Bose–Bose mixture on the two-sublattice bcc lattice at filling 1/4 + 1/4

Each site of the infinite two-sublattice bcc lattice (A sites at the corners of cubes and B sites at their centres) holds any number of bosons a and b, with n = n_a + n_b. An A site (1/2 of all) has 8 neighbours, and a B site has 8 neighbours.
H = −Σ_⟨ij⟩ K_ij + Σ u_i, with K_ij = a_i†a_j + b_i†b_j + h.c. and u = 5n_a(n_a − 1) + 5n_b(n_b − 1) + (5/2)n_a n_b, to which B sites add 5n.
Bound e, the lowest energy per site at mean density ⟨n_a⟩ = 1/4 and ⟨n_b⟩ = 1/4.

Bounds are rounded outwards (lower ones down, upper ones up), and the tail's coefficients down. Gaps come from the printed numbers.

Anderson's bound writes H as a sum of overlapping cluster Hamiltonians h, each at least its lowest level. A chemical potential handles the density: replacing u by v = u + 5n shifts e by 2.5. Each h conserves N = Σ n, so small N can be diagonalized (levels at or near the minimum are rounded down, to certified floors). For the tail of large N, h is bounded by a sum of one-site floors, since ±K_ij ≤ n_i + n_j, and minimizing over the composition gives u ≥ (25/8)n² − 5n before the shift on B.
A bond, from A to B, has h = −K₁₂ + (1/8)v₁ + (1/8)v₂. On |0, ab⟩, |b, a⟩, |a, b⟩, |ab, 0⟩ it is [45/16, −1, −1, 0; −1, 15/8, 0, −1; −1, 0, 15/8, −1; 0, −1, −1, 25/16]. For N = 0…3 the lowest levels, with their (N_a, N_b), are 0, −0.1102 (1, 0), −0.057 (1, 1), 0.563 (2, 1). For whole n the floor is 0.39062n² − n ≥ n − 2.48442 on A and 0.39062n² − 0.375n ≥ n − 1.18752 on B, so h ≥ N − 3.67194, which is at least 0.328 from N = 4 on. So e ≥ −2.5 + 4 × (−0.1102) ≥ −2.941.

Trial states bound e from above. The best Gutzwiller product of one-site states that was found has probabilities P(0), P(1), … ≈ 0.474, 0.426, 0.093, 0.007, <0.001, … with |⟨a⟩| = 0.54 and |⟨b⟩| = 0.54 on A, and 0.676, 0.285, 0.037, 0.002, <0.001, … with |⟨a⟩| = 0.42 and |⟨b⟩| = 0.42 on B. From its unrounded amplitudes, on-site energy 1.3044 and hopping −3.685 give e ≤ −2.380. Products of clusters of 2 sites, holding 1/8 of the bonds, give −2.382. Those of 3 sites, holding 1/6 of the bonds, give −2.383.

In the table, a cluster's bonds first have equal weights within a class, each with its share of its ends. Then each u, n_a, n_b and bond gets its own weight. The chemical potential is optimized for every entry. Sectors up to the listed N are certified one by one, on symmetric states, which hold the lowest level by Perron–Frobenius. Gaps from the reweighted bounds to −2.383 are relative to T = 3.68, the size of the hopping energy in the cluster product.
clusters | sites | N ≤ | states in the largest sector | e ≥ (equal) | e ≥ (reweighted) | gap | seconds
bonds | 2 | 18 | 100 | −2.941 | −2.941 | 15% | 1
pairs of adjacent bonds | 3, 3 | 7 | 78 | −2.819 | −2.796 | 11% | 0.7
4-rings | 4, 4, 4 | 8 | 349 | −2.789 | −2.789 | 11% | 3

For the 4-rings, leaving the weights of n, of u or of the bonds unoptimized gives −2.789, −2.789 or −2.789. With all weights free, also making equivalent sites agree on every P(n) up to n = 4 adds nothing visible. Thus −2.789 ≤ e ≤ −2.383.

With the hopping scaled by s, using reweighted 4-rings:
s | e ≥ | Gutzwiller e ≤
1/4 | −0.242 | −0.048
1/2 | −0.959 | −0.653
3/4 | −1.848 | −1.480
5/4 | −3.753 | −3.315
3/2 | −4.728 | −4.268
2 | −6.696 | −6.206
As e is concave in s, the true hopping energy at s = 1 is at least (−6.696 + 2.383)/1 = −4.313 and at most (−2.383 + 0.242)/0.75 < −2.854.